An electron and a repulsive charge in a spherical cavity with a Robin wall: local-energy bounds

In effective atomic units, H = −½∇² + 1/r acts in the 3D continuum region r < 0.5, with ∂ψ/∂r = −2ψ at r = 0.5. Bound E, the lowest level with ℓ = 0, from both sides. Levels are counted within that sector.

Bounds, including intermediate ones, are rounded outwards (lower ones down, upper ones up). Gaps and shortfalls come from the printed numbers.

Since 1/r ≥ 2, and the lowest level without it is at least 4.934, E ≥ 6.934.

Put r = ½x and write the radial function as f(x). On 0 < x < 1,
  Hf = [−2x f″ − 4f′ + 2f]/x.
The boundary condition is f′(1) = −f(1). If f > 0 inside, E lies between the extremes of the local energy e = Hf/f (Barta). For e to stay finite, f needs f′(0) = ½f(0) (the cusp).

Degree 2 allows:
  f = 6 + 3x − 4x²,
  f′ = 3 − 8x,
  f″ = −8,
  x·Hf = 54x − 8x²,
  e = (54 − 8x)/(6 + 3x − 4x²).
Expand both polynomials in x^j(1 − x)^(2 − j):
j | numerator | denominator | ratio
0 | 54 | 6 | 9.00
1 | 100 | 15 | 6.67
2 | 46 | 5 | 9.20
The denominators are positive, so f has no other zero and e is a weighted mean of the ratios. Rows 1 and 2, rounded outwards, prove 6.66 ≤ E ≤ 9.20. Subdivision sharpens that to 7.69 ≤ E ≤ 9.20, with e least near x = 0.51.

Degree 6 does better:
  f = 596 + 298x − 356x² − 131x³ + 66x⁴ + 21x⁵ − 8x⁶,
  f′ = 298 − 712x − 393x² + 264x³ + 105x⁴ − 48x⁵,
  f″ = −712 − 786x + 792x² + 420x³ − 240x⁴,
  x·Hf = 4868x + 2432x² − 2902x³ − 1128x⁴ + 714x⁵ − 16x⁶,
  e = (4868 + 2432x − 2902x² − 1128x³ + 714x⁴ − 16x⁵)/(596 + 298x − 356x² − 131x³ + 66x⁴ + 21x⁵ − 8x⁶).
Expand both polynomials in x^j(1 − x)^(6 − j):
j | numerator | denominator | ratio
0 | 4868 | 596 | 8.16779
1 | 31640 | 3874 | 8.16727
2 | 82278 | 10074 | 8.16736
3 | 108944 | 13345 | 8.16366
4 | 77258 | 9457 | 8.16940
5 | 27788 | 3402 | 8.16814
6 | 3968 | 486 | 8.16461
Rows 3 and 4, rounded outwards, prove 8.16365 ≤ E ≤ 8.16940. Subdivision sharpens that to 8.16460 ≤ E ≤ 8.16779, with e least at x = 1.

The next level in the sector is Δ ≈ 41.8 higher. Polynomials fitted to flatten e about a numerical solution's energy, checked exactly, give:
degree | lower | upper | gap/Δ | seconds
4 | 8.150 | 8.178 | 6.7e-4 | 0.008
6 | 8.16661 | 8.16680 | 4.5e-6 | 0.01
8 | 8.16670261 | 8.16670319 | 1.4e-8 | 0.01

At E ≈ 8.167 the eigenfunction's series begins 1 + 0.5x − 0.597x² − 0.220x³ + 0.111x⁴ + 0.0336x⁵, and f/596 begins 1 + 0.5x − 0.597x² − 0.220x³ + 0.111x⁴ + 0.0352x⁵. The printed f of degree 6 has ⟨r⟩ ≈ 0.3586, against 0.3586 for the eigenfunction (both uncertified). Its bounds are 7.6e-5 Δ apart, while its mean energy agrees with E to 1e-8 Δ. The comparison bound falls short of the best upper bound by 0.029 Δ (potential's minimum).

Local-energy bounds on the same level with ∂ψ/∂r = −σψ at r = 0.5:
σ | lower | upper
0 | 2.954 | 2.955
2 | 8.166 | 8.167
20 | 20.403 | 20.404
∞ (ψ = 0) | 24.511 | 24.512